Temple and Schur bounds for Fe₄ as a sulfide-bridged cubane

Sites 1, 2, 4 are Fe²⁺ (s = 2); site 3 is Fe³⁺ (s = 5/2). H = Σ J Sᵢ·Sⱼ over 6 bonds (model values, cm⁻¹):
J = 200 on 1–3, 2–3
J = 150 on 1–2, 1–4, 2–4
J = 100 on 3–4
Bound E(S), the lowest energy of total spin S, and find the ground state's spin.

Bounds are rounded outwards (lower ones down, upper ones up), and the terms of Schur's sum are rounded up. Errors and differences come from the printed numbers.

With S(…) summing spins, H is H₀ = 150 S₁·S₂ + 200 S(1,2)·S₃ + 150 S(1,2,3)·S₄ plus V = −50 S₃·S₄. If S(1,2) and S(1,2,3) have spins a and b, H₀ has Kambe's levels ε = −25 a(a+1) + 25 b(b+1) + 75 S(S+1) − 2225. Also −50 S₃·S₄ ≥ −50×(5/2)×2 = −250.

By Weyl, a sector's nth level is at least its nth ε − 250; ρ is this bound for n = 2. Its first Kambe state has ⟨H⟩ = η ≥ E, where each bond of V adds J × projection factors × the dot product of the groups it joins. V's squared elements w to other states follow from 6j symbols, and only nonzero ones are listed. Temple gives E ≥ η − Σw/(ρ − η) if η < ρ. The Schur complement gives E ≥ L if L < ρ and Σ w/(ε − 250 − L) ≤ η − L.

S = 1/2, 9 multiplets: (a, b) = (4, 3/2) at ε = −2575, (4, 5/2) at −2450, (3, 3/2) at −2375, (3, 5/2) at −2250, …
  η = −2575 − 50×(−1)×(−9/2) = −2800, and ρ = −2700.
  To (4, 5/2) at −2450: w = 50²×2 = 5000
  Temple: E ≥ −2800 − 5000/100 ≥ −2850.0, worse than Weyl's −2825.
  Schur: L = −2836.7 works, as 5000/136.7 ≤ 36.58 ≤ 36.7. Weyl's −2825 is better.

S = 3/2, 15 multiplets: (a, b) = (4, 3/2) at ε = −2350, (3, 1/2) at −2225, (4, 5/2) at −2225, (3, 3/2) at −2150, …
  η = −2350 − 50×(−1)×(−3) = −2500, and ρ = −2475.
  To (4, 5/2) at −2225: w = 50²×7 = 17500
  Temple: E ≥ −2500 − 17500/25 ≥ −3200.0, worse than Weyl's −2600.
  Schur: L = −2620.4 works, as 17500/145.4 ≤ 120.36 ≤ 120.4. Weyl's −2600 is better.

Diagonalization certifies −2815.8313 ≤ E(1/2) ≤ −2815.8312. Errors from that upper end, relative to η − E ≈ −2800 + 2815.8312 = 15.8312, with Schur and Ritz keeping the lowest Kambe states exactly:
  Weyl: ≥ −2825 (58%)
  Temple: ≥ −2850.0 (216%)
  1 state: ≥ −2836.7 (132%), ≤ −2800 (100%)
  2 states: ≥ −2815.8313 (<0.01%), ≤ −2815.8312 (<0.01%)
Second-order perturbation theory, −2800 − 5000/125 ≈ −2840.0, is too low by 153% of η − E.

For other spins Weyl gives E(5/2) ≥ −2225 from (4, 3/2), E(7/2) ≥ −1700 from (4, 3/2), E(9/2) ≥ −900 from (4, 5/2), and no less for the rest. So S = 1/2 is lowest, by between −2600 + 2815.8312 = 215.8312 and −2500 + 2815.8313 = 315.8313 cm⁻¹.